Ground-state bootstrap of three planar rotors with ferromagnetic coupling

The angles φⱼ have period 2π, and nⱼ = −i ∂/∂φⱼ has no cut-off. H = n₁² + n₂² + n₃² + V, with
  V = −0.5 cos(φ₁ − φ₃) + cos 2φ₂ − 0.5 cos(φ₂ − φ₃) − 6 cos 2φ₃.
Bound the ground energy E₀ on both sides.

Bounds are rounded outwards (lower ones down, upper ones up). Gaps and growth factors come from the printed numbers.

The ground state is invariant under (φ₁, φ₂, φ₃) → (−φ₁, −φ₂, −φ₃) and (φ₁, φ₂, φ₃) → (φ₁ + π, φ₂ + π, φ₃ + π). For an angle θ, write i[H, θ] = 2κm with [θ, m] = i, and V′ = i[m, V]. The stationarity of m sin tθ is the recursion 2κt⟨m cos tθ m⟩ = ⟨V′ sin tθ⟩ − ½κt³⟨cos tθ⟩. For instance, at t = 1:
  θ = φ₁ − φ₃: κ = 2, m = 0.5n₁ − 0.5n₃, V′ = 0.5 sin(φ₁ − φ₃) + 0.25 sin(φ₂ − φ₃) − 6 sin 2φ₃
    ⟨m cos θ m⟩ = (2 + 24⟨cos(φ₁ + φ₃)⟩ − 8⟨cos(φ₁ − φ₃)⟩ + ⟨cos(φ₁ − φ₂)⟩ − 2⟨cos(2φ₁ − 2φ₃)⟩ − ⟨cos(φ₁ + φ₂ − 2φ₃)⟩ − 24⟨cos(φ₁ − 3φ₃)⟩)/32
  θ = 2φ₂: κ = 4, m = 0.5n₂, V′ = −sin 2φ₂ + 0.25 sin(φ₂ − φ₃)
    ⟨m cos θ m⟩ = (−4 − 16⟨cos 2φ₂⟩ + ⟨cos(φ₂ + φ₃)⟩ + 4⟨cos 4φ₂⟩ − ⟨cos(3φ₂ − φ₃)⟩)/64
  θ = φ₂ − φ₃: κ = 2, m = 0.5n₂ − 0.5n₃, V′ = 0.25 sin(φ₁ − φ₃) − sin 2φ₂ + 0.5 sin(φ₂ − φ₃) − 6 sin 2φ₃
    ⟨m cos θ m⟩ = (2 + ⟨cos(φ₁ − φ₂)⟩ + 20⟨cos(φ₂ + φ₃)⟩ − 8⟨cos(φ₂ − φ₃)⟩ − ⟨cos(φ₁ + φ₂ − 2φ₃)⟩ + 4⟨cos(3φ₂ − φ₃)⟩ − 2⟨cos(2φ₂ − 2φ₃)⟩ − 24⟨cos(φ₂ − 3φ₃)⟩)/32

For a real periodic F, H is the local energy ε = (H exp F)/exp F plus a positive form in the operators ∂ⱼ − ∂ⱼF. Take
  F = 0.11 cos(φ₁ − φ₃) − 0.2 cos 2φ₂ + 0.07 cos(φ₂ − φ₃) + 0.77 cos 2φ₃
  ∂₁F = −0.11 sin(φ₁ − φ₃)
  ∂₂F = 0.4 sin 2φ₂ − 0.07 sin(φ₂ − φ₃)
  ∂₃F = 0.11 sin(φ₁ − φ₃) + 0.07 sin(φ₂ − φ₃) − 1.54 sin 2φ₃
  ε = −1.2828 − 0.1694 cos(φ₁ + φ₃) − 0.28 cos(φ₁ − φ₃) − 0.0077 cos(φ₁ − φ₂) + 0.2 cos 2φ₂ − 0.0798 cos(φ₂ + φ₃) − 0.36 cos(φ₂ − φ₃) − 2.92 cos 2φ₃ + 0.0121 cos(2φ₁ − 2φ₃) + 0.0077 cos(φ₁ + φ₂ − 2φ₃) + 0.1694 cos(φ₁ − 3φ₃) + 0.08 cos 4φ₂ − 0.028 cos(3φ₂ − φ₃) + 0.0049 cos(2φ₂ − 2φ₃) + 0.1078 cos(φ₂ − 3φ₃) + 1.1858 cos 4φ₃
A sum of squares proves ε ≥ −4.2, so E₀ ≥ −4.2. With more harmonics,
  F = 0.1 cos(φ₁ + φ₃) + 0.21 cos(φ₁ − φ₃) − 0.2 cos 2φ₂ + 0.08 cos(φ₂ − φ₃) + 0.93 cos 2φ₃ − 0.02 cos(φ₁ − 3φ₃) − 0.05 cos 4φ₃
  ε = −1.8923 − 0.008 cos(φ₁ + φ₂) − 0.2026 cos(φ₁ + φ₃) − 0.1544 cos(φ₁ − φ₃) − 0.0168 cos(φ₁ − φ₂) + 0.2 cos 2φ₂ − 0.1168 cos(φ₂ + φ₃) − 0.34 cos(φ₂ − φ₃) − 1.8912 cos 2φ₃ + 0.01 cos(2φ₁ + 2φ₃) + 0.0481 cos(2φ₁ − 2φ₃) + 0.0168 cos(φ₁ + φ₂ − 2φ₃) + 0.228 cos(φ₁ + 3φ₃) + 0.2106 cos(φ₁ − 3φ₃) + 0.008 cos(φ₁ − φ₂ + 2φ₃) + 0.0048 cos(φ₁ − φ₂ − 2φ₃) + 0.08 cos 4φ₂ − 0.032 cos(3φ₂ − φ₃) + 0.0064 cos(2φ₂ − 2φ₃) + 0.016 cos(φ₂ + 3φ₃) + 0.1488 cos(φ₂ − 3φ₃) + 0.9258 cos 4φ₃ − 0.0168 cos(2φ₁ − 4φ₃) − 0.0048 cos(φ₁ + φ₂ − 4φ₃) − 0.02 cos(φ₁ + 5φ₃) − 0.1536 cos(φ₁ − 5φ₃) − 0.016 cos(φ₂ − 5φ₃) − 0.372 cos 6φ₃ + 0.002 cos(2φ₁ − 6φ₃) + 0.012 cos(φ₁ − 7φ₃) + 0.02 cos 8φ₃
Now ε ≥ −3.67, so E₀ ≥ −3.67.

At level L, an operator O combines products of up to L of V's exponentials, and of up to L − 1 with one nⱼ. Every state has ⟨O†O⟩ ≥ 0, and the ground state is stationary and has ⟨O†[H, O]⟩ ≥ 0 too. The least and greatest ⟨H⟩ that they allow bound E₀, by exactly checked semidefinite duals. The gap is from the lower bound to the best trial energy, relative to the energy gained from V, −E₀ ≈ 3.10.

L | operators | lower, from ⟨O†O⟩ alone | lower | upper | gap | seconds
1 | 12 | −3.67 | −3.48 | none | 0.12 | 0.1
2 | 64 | −3.159 | −3.1135 | −1.16 | 0.0032 | 8

Trial states give E₀ ≤ −3.078 (a product state) and E₀ ≤ −3.1036 (all |nⱼ| ≤ 9). With constraints left out at level 2:

restriction | lower | distance from the best trial energy grows by
no exponential multiplies an nⱼ | −3.21 | ×11
only multiples of one term's angle | −3.123 | ×2.0
⟨O†[H, O]⟩ ≥ 0 only at level 1, stationarity kept | −3.156 | ×5.3
no new operator uses 2φ₂ | −3.128 | ×2.5
no new operator uses 2φ₃ | −3.37 | ×27

The constraints bound other means too. The last two columns are uncertified.

mean of | certified at level 2, with ⟨H⟩ ≤ the trial energy | an optimum of ⟨O†O⟩ ≥ 0 at level 1 | product state
cos(φ₁ − φ₃) | [0.31, 0.44] | 0.49 | 0.36
cos(φ₂ − φ₃) | [0.164, 0.254] | 0.21 | 0.19
cos 2φ₂ | [−0.230, −0.190] | −0.32 | −0.20
cos 2φ₃ | [0.694, 0.716] | 0.72 | 0.71
n₁² | [0.059, 0.125] | 0.087 | 0.083
n₁n₂ | [−0.009, 0.009] | −0.00024 | 0 within 10⁻⁴
n₃² | [1.34, 1.48] | 1.06 | 1.45

Second-order perturbation theory gives −4.75, which is provably too low. The harmonic approximation min V + ½Σω, with min V ≈ −7.536 and ω ≈ 0.99, 2.81, 7.01, gives −2.131, which is provably too high.